Where Temple's bound loses for ¹A₁′, ³E′ and ¹E′ in C₃¹⁶⁺ (equilateral triangle, R = 1 bohr)

Two electrons move in the continuum around fixed nuclei: C(1), C(2) and C(3) form an equilateral triangle of side R, where R = 1. In atomic units Ĥ = h₁ + h₂ + 1/r₁₂, with h = −∇²/2 − 6/r_C(1) − 6/r_C(2) − 6/r_C(3). Energies omit the nuclear repulsion, 3·36/1 = 108. The point group is D3h, with C(1) at (0.58, 0, 0), C(2) at (−0.29, 0.50, 0) and C(3) at (−0.29, −0.50, 0). In each of the sectors ¹A₁′ (totally symmetric), ³E′ (transforming like x) and ¹E′, the levels are E₀ ≤ E₁ ≤ …, with each multiplet counted once. How is a trial function's residual spread over kinetic energy, and what does weighting it gain?

Bounds are rounded outwards (lower ones and ρ down, upper ones up), and gaps and percentages come from the printed numbers. Gaps, w and w·m are rounded up, and shares of ‖r‖² down.

Certified lower bounds on the levels of h include −31.022 (1a₁′), −29.723 (1e′), −18.157 (2a₁′) and −16.208 (2e′). Their sums bound the levels of Ĥ, as the repulsion is positive. Bazley's projection, 1/r₁₂ ≥ (Q r₁₂ Q)⁻¹ with Q spanned by the pairs of 33 orbitals, restores part of it:

sector | some low configurations without repulsion | Bazley's E₀ ≥ | Bazley's E₁ ≥
¹A₁′ | (1a₁′)² −62.044, (1e′)² −59.446, 1a₁′ 2a₁′ −49.179 | −60.550 | −56.690
³E′ | 1a₁′ 1e′ −60.745, 1e′ 2a₁′ −47.880, 1a₁′ 2e′ −47.230 | −59.682 | −46.532
¹E′ | 1a₁′ 1e′ −60.745, (1e′)² −59.446, 1e′ 2a₁′ −47.880 | −59.044 | −56.955

For a normalized ψ of K symmetrized correlated Gaussians, λ = ⟨Ĥ⟩ is an upper bound and r = (Ĥ − λ)ψ is the residual. If λ < ρ ≤ E₁, then (Ĥ − E₀)(Ĥ − ρ) ≥ 0, which gives Temple's E₀ ≥ λ − ‖r‖²/(ρ − λ). Even with half its kinetic energy, h is certified to stay above −60. So with T the electrons' kinetic energy and any s > 0, Ĥ + c ≥ (T + s)/2 for c = 120 + s/2. Dividing the product by Ĥ + c discounts the residual's short wavelengths, and gives the weighted bound E₀ ≥ λ − μ(ρ + c)/(ρ − λ) for a certified μ ≥ 2⟨r|(T + s)⁻¹|r⟩. Both norms are rounded up far enough to cover the rounding of λ.

Both norms come from m(t) = ⟨r|exp(−tT)|r⟩, in which kinetic energies above about 1/t are damped: ‖r‖² = m(0), and μ must be at least 2∫exp(−st)m(t)dt over t > 0. That integrand is convex, so trapezoids overestimate it, and any μ ≥ Σ w·m will do. The weight w is exp(−st) times the lengths of the intervals beside t, with 2/s for the unbounded one. Each sector's first table has m for several bases, and that sum for the largest, all rounded up. Its second compares some smaller bases' gaps with their error, estimated by the height δ of their λ above the best one.

¹A₁′ has ρ = −56.69, s = 20 and c = 130:

t | m, K = 8 | m, K = 32 | m, K = 128 | w | w·m
0 | 283 | 47.4 | 8.43 | 2.00×10⁻⁷ | 1.69×10⁻⁶
2×10⁻⁷ | not computed | not computed | 0.760 | 1.00×10⁻⁶ | 7.60×10⁻⁷
1×10⁻⁶ | not computed | not computed | 0.187 | 4.80×10⁻⁶ | 8.98×10⁻⁷
5×10⁻⁶ | not computed | 6.83 | 0.0561 | 1.90×10⁻⁵ | 1.07×10⁻⁶
2×10⁻⁵ | 151 | 2.43 | 0.0192 | 9.50×10⁻⁵ | 1.83×10⁻⁶
0.0001 | 65.9 | 0.668 | 0.00539 | 0.000480 | 2.59×10⁻⁶
0.0005 | 15.9 | 0.209 | 0.00136 | 0.00189 | 2.58×10⁻⁶
0.002 | 3.85 | 0.0630 | 0.000398 | 0.00913 | 3.64×10⁻⁶
0.01 | 0.770 | 0.0146 | 7.50×10⁻⁵ | 0.0393 | 2.95×10⁻⁶
0.05 | 0.135 | 0.00181 | 8.10×10⁻⁶ | 0.0516 | 4.18×10⁻⁷

The sum is at most 1.85×10⁻⁵. With μ = 1.85×10⁻⁵ and λ = −60.497074 the gap is 1.85×10⁻⁵·73.31/3.807074 ≤ 0.000357, against Temple's 8.43/3.807074 ≤ 2.22. So E₀ ∈ [−60.497431, −60.497074].

K | λ | δ | ‖r‖² | μ | Temple gap/δ | weighted gap/δ
2 | −59.443 | 1.05 | 635 | 1.88 | 220 | 48
4 | −60.122 | 0.375 | 442 | 0.517 | 343 | 29
8 | −60.428 | 0.0691 | 283 | 0.155 | 1096 | 44
16 | −60.487 | 0.0101 | 103 | 0.0234 | 2686 | 45
32 | −60.4960 | 0.00107 | 47.4 | 0.00256 | 11639 | 46

³E′ has ρ = −46.54, s = 20 and c = 130:

t | m, K = 16 | m, K = 64 | m, K = 256 | w | w·m
0 | 120 | 26.5 | 4.79 | 2.00×10⁻⁷ | 9.58×10⁻⁷
2×10⁻⁷ | not computed | not computed | 0.0850 | 1.00×10⁻⁶ | 8.50×10⁻⁸
1×10⁻⁶ | not computed | 3.86 | 0.0323 | 4.80×10⁻⁶ | 1.56×10⁻⁷
5×10⁻⁶ | not computed | 1.01 | 0.0146 | 1.90×10⁻⁵ | 2.78×10⁻⁷
2×10⁻⁵ | 24.0 | 0.369 | 0.00627 | 9.50×10⁻⁵ | 5.96×10⁻⁷
0.0001 | 8.34 | 0.106 | 0.00208 | 0.000480 | 9.99×10⁻⁷
0.0005 | 2.53 | 0.0244 | 0.000690 | 0.00189 | 1.31×10⁻⁶
0.002 | 0.701 | 0.00696 | 0.000228 | 0.00913 | 2.09×10⁻⁶
0.01 | 0.154 | 0.00146 | 4.08×10⁻⁵ | 0.0393 | 1.61×10⁻⁶
0.05 | 0.0235 | 0.000134 | 3.43×10⁻⁶ | 0.0516 | 1.77×10⁻⁷

The sum is at most 8.26×10⁻⁶. With μ = 8.26×10⁻⁶ and λ = −59.6594579 the gap is 8.26×10⁻⁶·83.46/13.1194579 ≤ 0.0000526, against Temple's 4.79/13.1194579 ≤ 0.366. So E₀ ∈ [−59.6595105, −59.6594579].

K | λ | δ | ‖r‖² | μ | Temple gap/δ | weighted gap/δ
4 | −59.164 | 0.495 | 518 | 0.948 | 83 | 13
8 | −59.573 | 0.0865 | 301 | 0.184 | 267 | 14
16 | −59.646 | 0.0135 | 120 | 0.0273 | 678 | 13
32 | −59.6581 | 0.00136 | 61.0 | 0.00310 | 3419 | 15
64 | −59.65933 | 0.000128 | 26.5 | 0.000326 | 15781 | 16

¹E′ has ρ = −56.96, s = 20 and c = 130:

t | m, K = 16 | m, K = 64 | m, K = 256 | w | w·m
0 | 143 | 26.2 | 5.00 | 2.00×10⁻⁷ | 1.00×10⁻⁶
2×10⁻⁷ | not computed | not computed | 0.133 | 1.00×10⁻⁶ | 1.33×10⁻⁷
1×10⁻⁶ | not computed | 3.43 | 0.0421 | 4.80×10⁻⁶ | 2.03×10⁻⁷
5×10⁻⁶ | not computed | 0.869 | 0.0167 | 1.90×10⁻⁵ | 3.18×10⁻⁷
2×10⁻⁵ | 31.3 | 0.330 | 0.00741 | 9.50×10⁻⁵ | 7.04×10⁻⁷
0.0001 | 10.3 | 0.123 | 0.00329 | 0.000480 | 1.58×10⁻⁶
0.0005 | 2.95 | 0.0331 | 0.00111 | 0.00189 | 2.10×10⁻⁶
0.002 | 0.842 | 0.0107 | 0.000306 | 0.00913 | 2.80×10⁻⁶
0.01 | 0.211 | 0.00245 | 5.23×10⁻⁵ | 0.0393 | 2.06×10⁻⁶
0.05 | 0.0356 | 0.000219 | 4.16×10⁻⁶ | 0.0516 | 2.15×10⁻⁷

The sum is at most 1.12×10⁻⁵. With μ = 1.12×10⁻⁵ and λ = −58.995235 the gap is 1.12×10⁻⁵·73.04/2.035235 ≤ 0.000402, against Temple's 5.00/2.035235 ≤ 2.46. So E₀ ∈ [−58.995637, −58.995235].

K | λ | δ | ‖r‖² | μ | Temple gap/δ | weighted gap/δ
2 | −58.094 | 0.901 | 705 | 1.69 | 690 | 121
4 | −58.686 | 0.309 | 474 | 0.455 | 889 | 62
8 | −58.915 | 0.0802 | 328 | 0.174 | 2092 | 81
16 | −58.978 | 0.0172 | 143 | 0.0343 | 4120 | 72

At most 2.72 m(t) of ‖r‖² can lie at kinetic energies T < 1/t, so the rest lies higher. That share is shown for the largest basis, using a lower bound on its ‖r‖². The table also gives the factors by which the error and the two norms fall as K grows, and the enclosure's width relative to the ionization energy (the ion's ground energy, from a separate trial function, less this level's upper bound: −31.015 + 60.497 = 29.482 for ¹A₁′, −31.015 + 59.659 = 28.644 for ³E′, −31.015 + 58.995 = 27.980 for ¹E′).

sector | share of ‖r‖² | K | δ falls by | μ by | ‖r‖² by | width | seconds for the largest basis
¹A₁′ | 1 − 2.72·0.760/8.41 ≥ 75% at T > 5000000 | 8 → 32 | 65 | 61 | 6.0 | 0.0012% | 23
³E′ | 1 − 2.72·0.0850/4.77 ≥ 95% at T > 5000000 | 16 → 64 | 105 | 84 | 4.5 | 0.00018% | 85
¹E′ | 1 − 2.72·0.133/4.99 ≥ 92% at T > 5000000 | 4 → 16 | 18 | 13 | 3.3 | 0.0014% | 79